Exactly solvable pieces for the spin-5/2 Heisenberg model on a 2/9-depleted simple cubic lattice, J = (1, 1, 3/4)

Spins 5/2 sit on an infinite simple cubic lattice with 2/9 of its sites removed. Its 3D cell has seven sites (A, B1 to B6), and B2(1,0,0) is B2 shifted by (1,0,0) cells. Each cell's 15 bonds form three symmetry classes:
class 1, J₁ = 1: A–B1, A–B2(1,0,0), A–B3, A–B4(1,0,0), A–B5(1,0,0), A–B6 (making six-arm stars)
class 2, J₂ = 1: B1–B2, B1–B5, B2–B3, B3–B4, B4–B6, B5–B6 (making hexagons)
class 3, J₃ = 3/4: B1–B4(0,1,1), B2–B6(0,0,1), B3–B5(0,−1,0) (making dimers)
H = Σ J Sᵢ·Sⱼ counts each bond once, with ħ = 1. Bound the ground-state energy per site, e.

Decimal bounds are rounded outwards (lower ones down, upper ones up). Gaps and percentages come from the printed numbers.

Let cₖ be the mean of ⟨S·S⟩ over class k. The classes have 6/7, 6/7 and 3/7 bonds per site, so e = (6/7)c₁ + (6/7)c₂ + (9/28)c₃. An operator inequality on a small piece, averaged over its symmetry copies, constrains c₁, c₂ and c₃ in any state. Minimizing e under such constraints gives a lower bound. A piece's sites are numbered as listed, and a sum of spins shares its letter with its quantum number.

Single bonds allow −35/4 ≤ c₁, c₂, c₃ ≤ 25/4, so e ≥ −285/16, with the optimum c = (−35/4, −35/4, −35/4).

Stars.
(a) On the three-arm star {B1, A, B2, B5}, K = S₂+S₃+S₄ and T = S₁+K give S₁·K = (1/2)T(T+1) − (1/2)K(K+1) − 35/8, with minimum −85/4 at (K, T) = (15/2, 5) (next −75/4 at (13/2, 4), then −65/4 at (11/2, 3)). Its bonds 1–2 (class 1) and 1–3, 1–4 (class 2) give c₁ + 2c₂ ≥ −85/4, which the last optimum's −105/4 violates.
(b) On the four-arm star {B1, A, B2, B5, B4(0,1,1)}, K = S₂+S₃+S₄+S₅ and T = S₁+K give S₁·K = (1/2)T(T+1) − (1/2)K(K+1) − 35/8, with minimum −55/2 at (K, T) = (10, 15/2) (next −25 at (9, 13/2), then −45/2 at (8, 11/2)). Its bonds 1–2 (class 1), 1–3, 1–4 (class 2) and 1–5 (class 3) give c₁ + 2c₂ + c₃ ≥ −55/2, which the last optimum's −35 violates.
(c) On the six-arm star {A, B1, B3, B6, B2(1,0,0), B4(1,0,0), B5(1,0,0)}, K = S₂+…+S₇ and T = S₁+K give S₁·K = (1/2)T(T+1) − (1/2)K(K+1) − 35/8, with minimum −40 at (K, T) = (15, 25/2) (next −75/2 at (14, 23/2), then −35 at (13, 21/2)). Its six bonds of class 1 give 6c₁ ≥ −40, which the last optimum's −105/2 violates.
By (a), (b) and (c), e = (3/28)(c₁ + 2c₂) + (9/28)(c₁ + 2c₂ + c₃) + (1/14)(6c₁) ≥ −255/112 − 495/56 − 20/7 = −1565/112, now at c = (−20/3, −175/24, −25/4).

Complete multipartite pieces.
(d) On the square {A, B2, B1, B3} (opposite corners first), K = S₁+S₂, L = S₃+S₄ and T = K+L give K·L = (1/2)T(T+1) − (1/2)L(L+1) − (1/2)K(K+1), with minimum −30 at (K, L, T) = (5, 5, 0) (next −29 at (5, 5, 1)). Its bonds 1–3, 1–4 (class 1) and 2–3, 2–4 (class 2) give 2c₁ + 2c₂ ≥ −30, which the last optimum's −335/12 satisfies.
They gain nothing, as c = (−20/3, −175/24, −25/4) still satisfies the one inequality kept for these pieces.

Trial states give upper bounds.
Put B1, B3 and B6 down and A, B2, B4 and B5 up, reversing with each step along the first axis. Then 6 of 6, 6 of 6 and 3 of 3 bonds are antiparallel, so c = (−25/4, −25/4, −25/4) and e ≤ −1425/112 < −12.7232.
On each antiparallel bond, with i up and j down, now apply exp(−2iθ SˣᵢSʸⱼ), and write s = sin θ, u = cos θ. These gates commute, and a partner of spin S shortens a site's mean spin by u^(2S). Summing 2S over a site's partners gives m = 30 (A) and 20 (B1, B2, B3, B4, B5, B6). With g = uᵐ⁻¹, a gated bond's ⟨S·S⟩ is multiplied by gᵢgⱼ + s(gᵢ + gⱼ):
  c₁ = −(25/4)u⁴⁸ − (25/4)su¹⁹ − (25/4)su²⁹
  c₂ = −(25/4)u³⁸ − (25/2)su¹⁹
  c₃ = −(25/4)u³⁸ − (25/2)su¹⁹
At s = 0.05, c ≈ (−6.492104, −6.570024, −6.570024) and e ≤ −13.3079.

Each row keeps the pieces above it, except in the last column. Gaps run from the exact fractions above to the −13.3079 of the gated state, relative to its magnitude.
pieces added | inequalities kept for these pieces (the strongest for each left side) | e ≥ | gap | e ≥ from these and single bonds
single bonds | 6 | −17.8125 | 34% | −17.8125
stars | 9 | −13.9733 | 5.0% | −13.9733
complete multipartite pieces | 1 | −13.9733 | 5.0% | −15.6697
The last column also rests on:
  for complete multipartite pieces, e = (9/28)c₃ + (3/7)(2c₁ + 2c₂) ≥ −45/16 − 90/7 = −1755/112
Of the inequalities kept in all rows together, six aren't printed above, as no bound in the table needs them.

So −13.9733 ≤ e ≤ −13.3079. The gated state leaves slack 1.6178 in (a), 1.2978 in (b) and 1.0474 in (c). Multiplied by 3/28, 9/28 and 1/14, that is 26%, 63% and 11% of the gap of 0.6654. With e ≤ −13.3079, the inequalities above force −6.667 ≤ c₁ ≤ −5.114; −8.068 ≤ c₂ ≤ −5.577; c₃ ≤ −4.180.

Varying J₃ alone also uses:
  c₁ + c₂ + c₃ ≥ −85/4, from equal weights on the three-arm star {B1, A, B2, B4(0,1,1)}
The bound is then a broken line:
J₃ | optimal c | e ≥
0 to 1 | (−20/3, −175/24, −25/4) | −335/28 − (75/28)J₃
1 to 2 | (−20/3, −25/4, −25/3) | −155/14 − (25/7)J₃